TM gap above band 1 of a square photonic crystal of round rods, with plane group p4mm

Light in the plane of an infinite crystal obeys −∇²E = (2πν)² εE, for the field perpendicular to the plane, where ν is 1 over the vacuum wavelength. The cell is spanned by perpendicular vectors of length 1. With centres in fractional coordinates, ε = 9 in a disc of radius 0.32 centred at (1/2, 1/2); and ε = 1 elsewhere. Bound max ν₁(k) and min ν₂(k) over the Brillouin zone.

Bounds, including that on |k|, are rounded outwards (lower ones down, upper ones up). So are the percentages that bound gap/midgap, which come from the printed bounds on ν.

Wave vectors are listed in the reciprocal basis, so exp(2πi G·r) is periodic for integers G = (h, j), and |G|² = h² + j². The discs fill f = π×0.32² ≈ 0.3217 of the cell. So ε has mean 3.574 and Fourier coefficients 8 × f F S, where F = 2J₁(x)/x at x = 2π|G| × radius, and S is the mean of exp(−2πi G·r) over the centres. These are the first few, with each entry calculated from unrounded values:

G | G² | x | F | S | coefficient
(1, 0) | 1 | 2.01 | 0.573 | −1 | −1.475
(1, 1) | 2 | 2.84 | 0.278 | 1 | 0.715
(2, 0) | 4 | 4.02 | −0.037 | 1 | −0.095
(2, 1) | 5 | 4.50 | −0.102 | −1 | 0.263
(2, 2) | 8 | 5.69 | −0.115 | 1 | −0.295
(3, 0) | 9 | 6.03 | −0.090 | −1 | 0.231
(3, 1) | 10 | 6.36 | −0.061 | 1 | −0.156

Write [g] for a function's matrix in the kept plane waves. Ritz's method, with [ε], gives upper bounds. By Cauchy–Schwarz, multiplication by a positive g is at least the operator that is [1/g]⁻¹ on those waves and 0 on the rest. Apply that to g = c − ε, with a constant c > 9. The omitted waves then decouple and see ε = c. So replacing [ε] by c − [1/g]⁻¹ gives lower bounds, so long as each omitted wave has |k + G|² ≥ cν².

For example, at k = (1/2, 0) keep the two waves with |k + G|² = 0.25, the next having 1.25. The better standing wave puts 0.3217 + 0.1843 of its square in the discs, so ν₁² ≤ 0.25/(0.5060×9 + 0.4940×1), or ν₁ ≤ 0.223. For ν = 0.208, c ≈ 28.89, and the replacement's larger eigenvalue is c − 1/(0.5060×0.050277 + 0.4940×0.035855) ≈ 5.716, at most |k|²/ν² ≈ 5.778. So ν₁ ≥ 0.208 there.

Symmetry and time reversal leave 1/8 of the zone, a triangle with corners Γ = (0, 0), X = (1/2, 0) and M = (1/2, 1/2). There |k| ≤ 0.7072, so c = (least omitted |G| − 0.7072)²/0.47², rounded down, serves up to ν = 0.47. Where a coarse search puts the edges:

waves | next G² | c | ν₁ at M | ν₂ at X | time
13 | 5 | 10.5 | [0.244, 0.261] | [0.276, 0.321] | 5 ms
45 | 16 | 49 | [0.25819, 0.25891] | [0.3140, 0.3165] | 9 ms
137 | 45 | 163 | [0.25875, 0.25887] | [0.31583, 0.31619] | 39 ms
349 | 113 | 445 | [0.258835, 0.258861] | [0.316074, 0.316154] | 0.3 s

With 349 waves, the symmetry points and corners have:

k | vacuum ν² | ν₁ | ν₂
Γ | 0, 1 (×4) | [0.000, 0.001] | [0.440, 0.441]
X | 1/4 (×2) | [0.212, 0.213] | [0.316, 0.317]
M | 1/2 (×4) | [0.258, 0.259] | [0.374, 0.375]

The quadratic form is convex in k. So on a triangle, the top Ritz value in the centre's lowest state is greatest at a corner, and bounds ν₁ from above. Five triangles give ν₁ ≤ 0.2663:

corners | its ν there
Γ, X, (1/4, 1/4) | 0.0380, 0.2506, 0.1790
(1/4, 1/4), X, (1/2, 1/4) | 0.1939, 0.2240, 0.2460
(1/4, 1/4), (1/2, 1/4), (3/8, 3/8) | 0.1892, 0.2479, 0.2408
(3/8, 3/8), (1/2, 1/4), (1/2, 3/8) | 0.2445, 0.2366, 0.2533
(3/8, 3/8), (1/2, 3/8), M | 0.2464, 0.2528, 0.2663

For ν₂, take the lower-bound form, replace it by its tangent in k at the centre, and add a large penalty, of rank one, on its own lowest state there. The least eigenvalue is then at most ν₂², and concave in k, so it's least at a corner. Five triangles give ν₂ ≥ 0.2903:

corners | its ν there
Γ, (1/4, 0), (1/4, 1/4) | 0.4342, 0.3786, 0.3771
(1/4, 0), (3/8, 1/8), (1/4, 1/4) | 0.3771, 0.3418, 0.3830
(1/4, 0), X, (3/8, 1/8) | 0.3742, 0.2938, 0.3429
(1/4, 1/4), X, (1/2, 1/4) | 0.3725, 0.2903, 0.3293
(1/4, 1/4), (1/2, 1/4), M | 0.3629, 0.3317, 0.3493

Now bisect the worst cell repeatedly, each half keeping its parent's bound if that is better.

triangles | max ν₁ ≤ | min ν₂ ≥ | gap/midgap ≥ | time
1 + 1 | 0.3301 | 0.2696 | not proved | 83 ms
5 + 5 | 0.2663 | 0.2903 | 8.6% | 0.5 s
20 + 20 | 0.2589 | 0.3158 | 19.8% | 2.0 s
20 + 80 | 0.2589 | 0.3160 | 19.8% | 6.4 s

So 0.2589 < ν < 0.3160 has no TM mode. Conversely ν₁ ≥ 0.258835 at M and ν₂ ≤ 0.316154 at X, which encloses both edges and limits the ratio to 20.0%. Before rounding, the cutoff's uncertainty in those two levels makes up nearly all of the enclosures' combined width. Those two Ritz states hold 98% and 75% of their electric energy where ε = 9.

TE modes fill this gap: band 1 runs from 0 at Γ to above 0.374 at M.

With 145 waves and other sizes:

radius | max ν₁ | min ν₂
0.275 | [0.274, 0.276] | [0.359, 0.361]
0.305 | [0.263, 0.264] | [0.329, 0.331]
0.335 | [0.254, 0.255] | [0.302, 0.303]
0.365 | [0.248, 0.249] | [0.278, 0.279]

Raising ε anywhere lowers every frequency, so 0.276 < ν < 0.278 stays free of TM modes even if each radius errs independently by up to 0.045.